Zero-range trimers of two identical ¹⁷³Yb fermions and one ⁶Li atom

Two identical ¹⁷³Yb fermions and one ⁶Li atom are at rest in the continuum, with orbital angular momentum L = 1. Units are such that ħ²/2m = 6/173 and 1. The ¹⁷³Yb–⁶Li pairs alone have zero-range s-wave forces, which act only while the third particle's wave number q is below Λ = 1. The scattering length is a = −30, −100, −1000, ∞, 1000, 100 or 40. Enclose the trimers' energies E = −B.

Bounds and ranges are rounded outwards (lower ends down, upper ends up), with λ rounded up. Percentage excesses and successive ratios come from the printed bounds.

Counting levels. Below the dimer threshold, the number of levels under −B equals the number of eigenvalues above 1 of the Skorniakov–Ter-Martirosian kernel K(q, q′) on 0 < q < Λ (Birman–Schwinger). With k = ħ²/2m, a pair ij and its spectator l have kinetic energy κp² + νq², where κ = kᵢ + kⱼ and ν = kₗ + kᵢkⱼ/κ, and d(q) is the pair's inverse scattering amplitude. Passing a particle k from a pair κ to a pair κ′ contributes w/(π sin φ) times the Legendre function Q₁(z) = z artanh(1/z) − 1, where sin φ = k/√(κκ′) and w counts the exchanges; the signs from Fermi statistics and from odd L cancel:
¹⁷³Yb–⁶Li has κ = 179/173 and ν ≈ 0.06820, so d(q) = √(0.06592q² + (173/179)B) − 1/a;
w = 1 and sin φ ≈ 0.9665 give K ≈ 0.3293 Q₁[((179/173)q² + (179/173)q′² + B)/(2qq′)]/√(d(q) d(q′)).
These decimals are rounded, and everything is calculated from the unrounded κ, ν and sin φ.

Scale invariance. At B = 1/a = 0 and without the cut-off, K multiplies q^(is − 1/2) by 2[s cosh(φs) − cot φ sinh(φs)]/[(1 + s²) sin 2φ sinh(πs/2)]. At s = 0 and φ ≈ 1.31115 this becomes 4(1 − φ cot φ)/(π sin 2φ), which is at most λ = 1.673. It falls to 1 at s₀ ∈ [1.64988, 1.64989], so when every a is infinite there is an Efimov tower, with energy ratios tending to exp(2π/s₀) ≈ 45.07. Since Q₁ is positive and falls as B grows, Schur's test rules out levels below −B if d(q) ≥ λq√(ν/κ) for all q < Λ. Take a = ∞. The worst q is Λ, so B ≤ κ(λΛ√(ν/κ) + 1/a)² − νΛ² ≤ 0.123.

Sharper tests. A trace of K² or K⁴ below 1 also excludes levels. For two-sided bounds, K is interpolated at n Gauss points on each of about 14 panels (more at shallower depths). Analyticity bounds the error in the Hilbert–Schmidt norm by a δ ∝ 3⁻ⁿ, and no eigenvalue moves by more. For the lowest level:
test | B ≥ | B ≤ | its excess over the best lower bound | time
Schur's test | – | 0.123 | 2896% | <0.01 s
tr K² < 1 | – | 0.00705 | 72% | 0.1 s
tr K⁴ < 1 | – | 0.00442 | 7.7% | 0.1 s
n = 7, δ ≈ 0.57 | – | – | skipped, as δ is large | 0.04 s
n = 10, δ ≈ 0.021 | 0.0035 | 0.0048 | 17% | 0.1 s
n = 14, δ ≈ 0.00026 | 0.004098 | 0.004114 | 0.20% | 0.2 s
n = 19, δ ≈ 1.1×10⁻⁶ | 0.00410568 | 0.00410576 | 0.0019% | 0.4 s
At that level K's largest eigenvalues in size are about 1.000, 0.481, 0.244, 0.132 and 0.074; all but the 1 are slack in the traces. As the depth below threshold shrinks, the three highest eigenvalues rise (uncertified; the trace runs over all, unrounded):
depth | first | second | third | tr K²
0.4 | 0.0670 | 0.00613 | 0.00071 | 0.004533
0.04 | 0.4737 | 0.1373 | 0.0471 | 0.2458
0.004 | 1.005 | 0.4853 | 0.2472 | 1.333
0.0004 | 1.307 | 0.8273 | 0.5126 | 2.846
4×10⁻⁵ | 1.455 | 1.074 | 0.7542 | 4.425
4×10⁻⁷ | 1.575 | 1.351 | 1.099 | 7.597
4×10⁻⁹ | 1.618 | 1.479 | 1.298 | 10.77

The spectrum, with n = 19 (14 for the last column) and up to five levels. Depths are measured from the threshold.
a | threshold B | depths of the levels | any other is shallower than
−30 | 0 | none found | 7×10⁻¹³
−100 | 0 | [0.002556, 0.002557] | 7×10⁻¹³
−1000 | 0 | [0.003942, 0.003943]; [6.258×10⁻⁵, 6.260×10⁻⁵] | 7×10⁻¹³
∞ | 0 | [0.0041056, 0.0041058]; [8.8039×10⁻⁵, 8.8048×10⁻⁵]; [1.9517×10⁻⁶, 1.9522×10⁻⁶]; [4.3300×10⁻⁸, 4.3314×10⁻⁸]; [9.6062×10⁻¹⁰, 9.6106×10⁻¹⁰] | –
1000 | 1.035×10⁻⁶ | [0.004269, 0.004270]; [0.0001149, 0.0001150]; [6.189×10⁻⁶, 6.191×10⁻⁶]; [6.930×10⁻⁷, 6.932×10⁻⁷]; [4.299×10⁻⁸, 4.301×10⁻⁸] | –
100 | 0.0001035 | [0.005732, 0.005733]; [0.0003633, 0.0003634]; [4.260×10⁻⁵, 4.261×10⁻⁵]; [9.842×10⁻⁷, 9.846×10⁻⁷] | 1×10⁻⁸
40 | 0.0006467 | [0.008098, 0.008099]; [0.0007583, 0.0007584]; [7.254×10⁻⁵, 7.256×10⁻⁵] | 6×10⁻⁸
At a = ∞ successive ratios lie in [46.62, 46.64], [45.09, 45.12], [45.05, 45.09] and [45.05, 45.09], against the limit of about 45.07. At a = −100 and −1000 the trimer is Borromean, as no pair binds.